Umbrella motion of 4-ethynylaniline

Let x measure the pyramidal distortion at N in 4-ethynylaniline (SMILES C#Cc1ccc(N)cc1), as mass-weighted distance from planarity along a relaxed path, in units of 0.62 √u Å. In cm⁻¹, on the whole line,

H = −43.9 d²/dx² + V, V = −1250.5x² + 873.3x⁴.

V was fitted to MP2/def2-TZVP energies for |x| ≤ 1.0 (rms error 4 cm⁻¹); the rounded numbers define H. Bound the lowest even and odd levels, E₀ and E₁, and their difference δ. All claims are about this model, not about experiment.

Bounds, including derived ones and any figure marked "at most", are rounded outwards (lower ones down, upper ones up). Widths, ratios and the percentage come from the printed numbers.

V has minima of −447.7 at x = ±0.846, with harmonic quantum 662.7. A tangent to V as a function of x² is an oscillator that lies under it:

V ≈ −462.8 + 21.0248x² + 873.3(x² − 0.728)².

Dropping the last term gives E₀ ≥ −433, from −462.8 + √(43.9·21.0248). That falls short of the best upper bound below by 94% of the zero-point energy, 263.5. The tangent at x² = 0.8 gives E₁ ≥ −319, from −558.9 + 3√(43.9·146.78).

Bazley and Fox keep part of what was dropped: R² ≥ RPR for any projector P. For that take

V = −6366.357 + 3465.32x² + 873.3(x² − 2.7)².

Its oscillator has states |n⟩ at −6366.357 + 390.035(2n + 1), and R = x² − 2.7 has ⟨n|R|n⟩ = 0.05628(2n + 1) − 2.7 and ⟨n + 2|R|n⟩ = 0.05628√((n + 1)(n + 2)). The rest of V is 873.3R². With P on the first N states of a given parity, only finitely many levels move. For N = 1, R|0⟩ = −2.644|0⟩ + 0.07959|2⟩, so the even block is

[127.4, −183.7; −183.7, −4410.6],

with lowest eigenvalue at least −4419; the first unmoved even level is −2856. The smaller of the two bounds E₀, and is still below the tangent bound. Upper ends in the table are Ritz values in the same N + 1 states.

N | E₀ | E₁ | δ | width/final δ | time
1 | [−4419, −29] | [−3643, 78] | [−3614, 4497] | 130 | 8 ms
2 | [−2871, −123] | [−2105, −66] | [−1982, 2805] | 78 | 8 ms
4 | [−196, −183] | [−123.64, −122.78] | [59, 74] | 0.25 | 9 ms
6 | [−184.32, −184.19] | [−123.097, −123.046] | [61.09, 61.28] | 0.0031 | 9 ms
8 | [−184.19774, −184.19723] | [−123.05026, −123.04982] | [61.14697, 61.14792] | 1.6×10⁻⁵ | 10 ms
10 | [−184.1972671, −184.1972644] | [−123.0498624, −123.0498587] | [61.147402, 61.147409] | 1.1×10⁻⁷ | 10 ms

The two brackets separate at N = 4. At N = 4 the lower bound on E₀ is off by at most 12 and the upper one by at most 1.2. The last row also gives E₂ in [250.35332, 250.35334] and E₃ in [576.71168, 576.71174]. Since E₀ < V(0) = 0, the ground state of 4-ethynylaniline dips at planarity; the higher eigenvalues of the last row's matrices show that exactly 2 levels lie below the barrier. E₃ − E₂ is 5.3 times δ. The semiclassical estimate 662.7·exp(−0.801)/√(eπ) = 102, with the barrier integral at the harmonic level, is 1.67 times δ.

With the same V and other masses, and R chosen afresh for each:

change | kinetic coefficient | N | E₀ | δ | lower end/61.147402
D for H on N | 24.6 | 10 | [−229.882, −229.881] | [18.216, 18.217] | 0.298
T for H on N | 17.7 | 10 | [−255.815, −255.814] | [7.5478, 7.5479] | 0.123

Gaps and ratios use the printed bounds unless stated. Intermediate decimals and uncertified values are each rounded from full precision. The final bounds are the row N = 10, and the worked block is the row N = 1.